Second-order bounds on the π population of C16 in the resorufin anion

The resorufin anion, C₁₂H₆NO₃⁻, has the SMILES O=c1ccc2nc3ccc([O-])cc3oc-2c1, whose order numbers its heavy atoms. It is held planar, with these (y, z) in Å and their images under y → −y: O1 (−4.74, −1.34), C2 (−3.65, −0.73), C3 (−3.59, 0.74), C4 (−2.41, 1.42), C5 (−1.15, 0.74), N6 (0, 1.43), C12 (2.36, −1.41), C13 (1.19, −0.70), O14 (0, −1.39). Hydrogens lie on the outer bisectors, with C–H = 1.09 Å. Ĥ is the Coulomb Hamiltonian of 6 of its 18 valence π electrons (104 electrons in all are frozen) in 10 orbitals: π₇² π₈² π₉² of Hartree–Fock (RHF) in 6-31G, and the 7 virtual π combinations closest to the STO-3G space. Its rounded integrals define a finite-basis problem, not the continuum one. Energies are in Eh, with totals counted from E(RHF) = −736.647 Eh. The Fock levels are π₇ −0.247 (19% each on C3 and C9), π₈ −0.208 (25% each on C12 and C16), π₉ −0.124 (19% each on C5 and C7), π₁₀ 0.190 (27% on N6), π₁₁ 0.327 (19% each on C13 and C15), π₁₂ 0.354 (19% each on C4 and C8), π₁₃ 0.367 (13% each on C4 and C8), π₁₄ 0.426 (18% each on C10 and C2), π₁₅ 0.547 (13% each on C10 and C2) and π₁₆ 0.588 (11% each on C5 and C7). Percentages are uncertified weights of orbitals on atoms and, below, of vectors in excitations i → a of the RHF determinant (only the largest are listed).

ψ is the lowest of 2510 ¹A₁ states (in C₂v), and A is the π population of C16, the number of electrons in its atomic orbital, averaged over its C₂v images. Operators are projected on these states. Atomic orbitals are the valence STO-3G functions, projected on all valence π orbitals, inactive ones included, and Löwdin-orthogonalized. Enclose ⟨A⟩ in ψ with a width quadratic in the error of the trial states φ: Ritz vectors in the Hartree–Fock determinant's Krylov spaces. A sharp floor under the second level may be used. Bounds are rounded outwards. Widths are taken from the printed bounds; other table entries, intermediate steps and diagnostics use unrounded values.

As exceptions, shares of the width and ratios quoted in the text come from the printed numbers. The bound s on the sine of φ's angle to ψ is rounded up.

The one-electron matrix of A has the rounded eigenvalues 0 (×8), 0.302, 0.447, and the frozen electrons add 0.502. Filling the unrounded ones from either end with 3 pairs gives A₋ = 0.5 ≤ A ≤ A₊ = 2. The second ¹A₁ level (62% π₈ → π₁₀), rounded down, is β = 0.182. A verified Cholesky factorization of Ĥ − β plus a rank-one term proves that only ψ lies below it (this step needs the whole matrix, and is not timed below). Let E and a be the means in φ, r = (Ĥ − E)φ, σ = ‖r‖ and f = (A − a)φ. By Temple and Eckart, the sine of φ's angle to ψ is at most s = σ/√(σ² + (β − E)²).

For x ⊥ φ, subtracting [Ĥ, |x⟩⟨φ| − |φ⟩⟨x|] from A leaves ⟨A⟩ unchanged since ψ is an eigenstate (the hypervirial theorem). In φ, the mean becomes a′ = a − 2⟨r, x⟩ and the spread ρ = ‖f − Kx‖, where K is Ĥ − E projected off φ. Splitting ψ along and across φ then puts ⟨A⟩ between a′ ∓ 2sρ + s²(A∓ − a′ ∓ 2σ‖x‖), and solving Kx ≈ f removes the term linear in s.

Krylov 6 has E = −0.0376 and σ = 0.01073, so s = 0.01073/√(0.01073² + 0.2196²) ≈ 0.0489. It has a = 1.16018, ‖f‖ = 0.3455 and ⟨r, f⟩ = 0.000226. On f, K has mean 0.43951 and root mean square 0.46228, so the best multiple is x = (0.43951/0.46228²) f = 2.06 f, with ρ = 0.3455×√(1 − (0.43951/0.46228)²) ≈ 0.107. With x minimizing ρ among m vectors f, Kf, …:
m | ms | ρ | ‖x‖ | a′ | 2sρ | lower | upper
0 | – | 0.345 | 0 | 1.16018 | 0.0337 | 1.124 | 1.196
1 | 20 | 0.107 | 0.711 | 1.15925 | 0.0105 | 1.147 | 1.172
2 | 45 | 0.0505 | 0.836 | 1.15876 | 0.00493 | 1.152 | 1.166
4 | 75 | 0.0211 | 0.886 | 1.15850 | 0.00206 | 1.1548 | 1.1627
8 | 110 | 0.00359 | 0.907 | 1.15819 | 0.000351 | 1.1562 | 1.1606
16 | 180 | 6.16×10⁻⁵ | 0.908 | 1.15813 | 6.01×10⁻⁶ | 1.1565 | 1.1602

At m = 16 the bounds are 1.15813 − 6.01×10⁻⁶ − 0.00238×(0.658 + 0.019) and 1.15813 + 6.01×10⁻⁶ + 0.00238×(0.842 + 0.019). The two terms in ρ are then 0.32% of the width, against 94% at m = 0. The last x is 31% π₈ → π₁₃, 22% π₉ → π₁₂ and 12% π₈ → π₁₀, and its largest contributions to a′ − a are −0.0014 (π₈ → π₁₀), −0.0014 (π₉ → π₁₂) and 0.00070 (π₉ → π₁₁).

Diagonalization gives 1.1580840, from which these errors are counted. Each row uses the first m within 15% of its best width, and the last column divides its width by 0.0163, the distance from RHF's 1.1744 to the uncertified true 1.1581 (A₋ or A₊ marks a bound no better than that):
φ | dimension | σ | s | error of a | of the last a′ | width at m = 0 | m used | lower | upper | relative width
RHF | 1 | 0.177 | 0.698 | 0.016 | 0.0028 | 1.5 | 4 | 0.6 | 1.8 | 74
Krylov 2 | 2 | 0.0642 | 0.286 | 0.013 | 0.00098 | 0.53 | 8 | 1.09 | 1.25 | 9.8
Krylov 4 | 4 | 0.0216 | 0.0983 | 0.0066 | 0.00021 | 0.16 | 8 | 1.150 | 1.168 | 1.1
Krylov 6 | 6 | 0.0107 | 0.0489 | 0.0021 | 4.5×10⁻⁵ | 0.072 | 16 | 1.1565 | 1.1602 | 0.23
Krylov 8 | 8 | 0.00465 | 0.0212 | 0.00013 | 8.4×10⁻⁶ | 0.031 | 16 | 1.15779 | 1.15848 | 0.042
Krylov 12 | 12 | 0.000524 | 0.00239 | −9.0×10⁻⁶ | 7.5×10⁻⁸ | 0.0034 | 16 | 1.1580801 | 1.1580892 | 0.00056

From Krylov 2 to Krylov 12, s falls 120-fold, the plain width 160-fold and the corrected one 18000-fold. The RHF value, 1.17441153, is first excluded by Krylov 4, and Krylov 12 proves that correlation in this space lowers ⟨A⟩ by 0.0163223 to 0.0163315. Of the uncertified shift, −0.0163, changes of occupation (chiefly π₇ −0.027, π₈ −0.029, π₉ −0.048, π₁₀ +0.046 and π₁₁ +0.017) supply −0.0067. The other −0.0096 is off-diagonal, A_pq times the density matrix, with its largest terms from π₉–π₁₂ (2×0.0886×(−0.0237) ≈ −0.0042), π₈–π₁₀ (2×0.0601×(−0.0298) ≈ −0.0036) and π₉–π₁₁ (2×0.0665×0.0188 ≈ 0.0025).